Frustrating spins 1/2 on a pair of butterflies sharing a body site

All 7 sites have spin s = 1/2. H = Σ J Sᵢ·Sⱼ over 10 bonds:
J = 2 on 1–2, 2–3
J = 1 on 2–4, 2–5, 2–6, 2–7
J = x on 1–4, 1–5, 3–6, 3–7
As x rises from 0, bound the first point x* at which the ground state's total spin changes.

Bounds are rounded outwards (lower ones down, upper ones up), and the intercepts and slopes of the states' lines are rounded up. Percentages come from the printed bounds.

Write H = A + xB. For x ≤ 0, Lieb–Mattis applies to the sublattices {1,3…7} and {2}, of spins 6×1/2 = 3 and 1/2, so S = 5/2. Let E be the lowest energy with S = 5/2, and F that of the other 3 sectors. Certified diagonalization (<0.1 s) gives, at x = 0:
S | multiplets | energy ≥ | slope ⟨B⟩ ≤
1/2 | 14 | −2.001 | 0.000
3/2 | 14 | −2.351 | 0.469
5/2 | 6 | −2.766 | 0.964
7/2 | 1 | 1.999 | 1.001

Split B into solvable pieces, with S(…) summing spins:
  S₁·S(4,5) ≥ −(1/2)×(1 + 1) = −1; likewise S₃·S(6,7)
So B ≥ −2×1 = −2. By Weyl, F ≥ −2.351 − 2x while E's state at x = 0 gives E ≤ −2.765 + 0.964x, so x* ≥ 0.414/2.964 ≥ 0.139.

E and F are concave, so they lie above their chords and below their states' lines ⟨A⟩ + x⟨B⟩. The spin holds while one of E's lines is under F's chords, and has changed once one of F's lines is under E's chords. A coarse scan first finds the spin changed at x = 0.5, so start there.
x = 0.5: E ≥ −2.289 with line −2.76 + 0.946x, and F ≥ −2.323 (S = 3/2) with line −1.971 − 0.7x.
  −2.76 + 0.946x minus F's chord is −0.409 at 0 and 0.036 at 0.5, so x* ≥ 0.5×0.409/0.445 ≥ 0.459.
  −1.971 − 0.7x minus E's chord is 0.795 at 0 and −0.032 at 0.5, so x* ≤ 0.5×0.795/0.827 ≤ 0.481.
x = 0.47: E ≥ −2.3164 with line −2.7613 + 0.9467x, and F ≥ −2.3012 (S = 3/2) with line −1.9759 − 0.6918x.
  [0, 0.47] is safe: at worst, at 0.47, −2.316 < −2.302.
  −2.7613 + 0.9467x minus F's chord is −0.015151 at 0.47 and 0.03505 at 0.5, so x* ≥ 0.47 + 0.03×0.015151/0.050201 ≥ 0.4790.
  −1.9759 − 0.6918x minus E's chord is 0.015354 at 0.47 and −0.0328 at 0.5, so x* ≤ 0.47 + 0.03×0.015354/0.048154 ≤ 0.4796.

So 0.4790 ≤ x* ≤ 0.4796. The width is 0.13% of the lower end, and Weyl's bound reached 29% of that end. To first order in x, S = 1/2 would cross at (−2.001 + 2.766)/(0.964 + 0) ≈ 0.794. Classical spins start to cant near 0.500. Further diagonalization finds a ground state with S = 3/2 at x = 0.481 and 0.5; S = 1/2 at x = 1, 1.5, 2, 3, 5 and 10.